How many s, p, d and f electrons does W³⁷⁺ have?

W³⁷⁺ (rubidium-like tungsten) has 37 electrons and a fixed nucleus, with H = Σᵢ(−½∇ᵢ² − 74/rᵢ) + W (continuum, nonrelativistic, atomic units), where W sums 1/rᵢⱼ over 666 pairs. Let n count the electrons with orbital angular momentum l. Bound ⟨n⟩ in an exact ground state, of energy E.

Bounds are rounded outwards (lower ones down, upper ones up). The gap and percentages come from the printed numbers.

The Hartree–Fock determinant [Kr] 4d ²D gives E ≤ −14478. So for any number t, a lower bound L on H + tn gives, in the ground state, t⟨n⟩ ≥ L − E ≥ L + 14478. Smearing the 37 electrons to Gaussians of width s lowers their repulsion, and their difference from a screening charge (charges q shaped like exp(−r²/a²)) has a positive Coulomb energy. Dropping that square gives Onsager's inequality W ≥ Σᵢu(rᵢ) − D, with u(r) = maxₛ[Σq erf(r/√(a² + s²))/r − 1/(√(2π)s)] and D = ΣΣqq′/√(π(a² + a′²)). That leaves independent electrons, whose lowest levels we add up. At t = 0, (q, a) = (1.7, 0.02), (5.8, 0.055), (17.2, 0.15), (12.2, 0.36) gives D ≤ 3257.41 (the unrounded sum of self-energies near 57.6, 244, 787, 165 and cross terms near 190, 218, 64.9, 705, 219, 607). At a few radii, with one term for each Gaussian and the smeared electron's self-energy last, adding the terms as rounded:

r | best s | u(r) | screened charge 74 − ru
0.01 | 0.014 | 74 + 114 + 129 + 38 − 28 = 327 | 70.7
0.02 | 0.016 | 62 + 110 + 128 + 38 − 25 = 313 | 67.7
0.05 | 0.025 | 33.1 + 87.9 + 123.2 + 37.9 − 16.0 = 266.1 | 60.7
0.1 | 0.040 | 17.0 + 55.8 + 109.7 + 37.1 − 10.0 = 209.6 | 53.0
0.2 | 0.068 | 8.5 + 29.0 + 78.6 + 34.2 − 5.9 = 144.4 | 45.1
0.5 | 0.18 | 3.40 + 11.60 + 34.31 + 22.47 − 2.22 = 69.56 | 39.2
1 | 0.43 | 1.70 + 5.79 + 17.17 + 12.06 − 0.93 = 35.79 | 38.2

Lower bounds on the filled levels of −½∇² − 74/r + u are 1s² −2426.59, 2s² −454.03, 2p⁶ −439.22, 3s² −149.70, 3p⁶ −142.79, 3d¹⁰ −129.84, 4s² −69.32, 4p⁶ −66.27, 4d −60.77, so E ≥ −11448.13 − 3257.41 ≥ −14706. That gap, 228 or 1.6% of the upper bound's size, gets divided by t, so t can't be small, while a large t distorts the atom.

The term tn shifts every level of one l by t, so t > 0 bounds the count from below and t < 0 from above. Each time the screening is refitted and the levels are refilled. An l that the determinant leaves empty is only lowered. The table has the best t of a round series, and, if that gives information, a smaller and a larger one.

l | t | L | count
s | 150 | −13910 | ≥ 3.7
s | 300 | −13310 | ≥ 3.8
s | 700 | −12308 | ≥ 3.1
s | −20 | −14866 | ≤ 19.4
s | −50 | −15175 | ≤ 14.0
s | −100 | −15914 | ≤ 14.4
p | 50 | −14073 | ≥ 8.1
p | 100 | −13547 | ≥ 9.3
p | 200 | −12947 | ≥ 7.6
p | −50 | −15670 | ≤ 23.9
p | −100 | −16730 | ≤ 22.6
p | −200 | −19717 | ≤ 26.2
d | 30 | −14399 | ≥ 2.6
d | 70 | −13999 | ≥ 6.8
d | 150 | −13884 | ≥ 3.9
d | −50 | −15606 | ≤ 22.6
d | −100 | −16574 | ≤ 21.0
d | −200 | −19164 | ≤ 23.5
f | −30 | −14864 | ≤ 12.9
f | −70 | −15224 | ≤ 10.7
f | −150 | −16661 | ≤ 14.6

With the s levels lowered by 50, (q, a) = (1.9, 0.021), (6.8, 0.061), (19.5, 0.17), (8.3, 0.53) gives D ≤ 3094.69 and, per electron, the lower bounds 1s² −2482.91, 2s² −509.41, 2p⁶ −444.72, 3s² −204.13, 3p⁶ −147.31, 3d¹⁰ −134.54, 4s² −122.29, 5s² −91.43, 6s² −76.91, 4p³ −69.27, so H + tn ≥ −12079.55 − 3094.69 ≥ −15175. Compared with t = 0, the filling has 2 more in 5s and 2 more in 6s, with 3 fewer in 4p and 1 fewer in 4d. Hence the s count is ≤ (−15175 + 14478)/(−50) ≤ 14.0.

With the p levels lowered by 100, (q, a) = (2, 0.021), (6.3, 0.06), (16.6, 0.16), (12, 0.51) gives D ≤ 2925.69 and, per electron, the lower bounds 1s² −2439.87, 2p⁶ −552.26, 2s² −466.75, 3p⁶ −252.10, 4p⁶ −170.86, 3s² −158.69, 5p⁶ −140.30, 3d⁷ −140.00, so H + tn ≥ −13803.74 − 2925.69 ≥ −16730. Compared with t = 0, the filling has 6 more in 5p, with 3 fewer in 3d, 2 fewer in 4s and 1 fewer in 4d. Hence the p count is ≤ (−16730 + 14478)/(−100) ≤ 22.6.

With the f levels lowered by 70, (q, a) = (1.6, 0.019), (5.7, 0.056), (16.6, 0.15), (13.1, 0.32) gives D ≤ 3298.55 and, per electron, the lower bounds 1s² −2428.92, 2s² −453.34, 2p⁶ −439.07, 3s² −147.88, 3p⁶ −141.02, 3d¹⁰ −127.98, 4f⁹ −122.70, so H + tn ≥ −11924.92 − 3298.55 ≥ −15224. Compared with t = 0, the filling has 9 more in 4f, with 2 fewer in 4s, 6 fewer in 4p and 1 fewer in 4d. Hence the f count is ≤ (−15224 + 14478)/(−70) ≤ 10.7.

Taking the best rows, and that each count lies between 0 and 37:

l | determinant | certified
s | 2 + 2 + 2 + 2 | 3.8 to 14.0
p | 6 + 6 + 6 | 9.3 to 22.6
d | 10 + 1 | 6.8 to 21.0
f | 0 | 0.0 to 10.7

The lower bounds account for 19.9 of the 37 electrons, or 54%. The table shows a positive mean count for s, p and d, and leaves that open for f.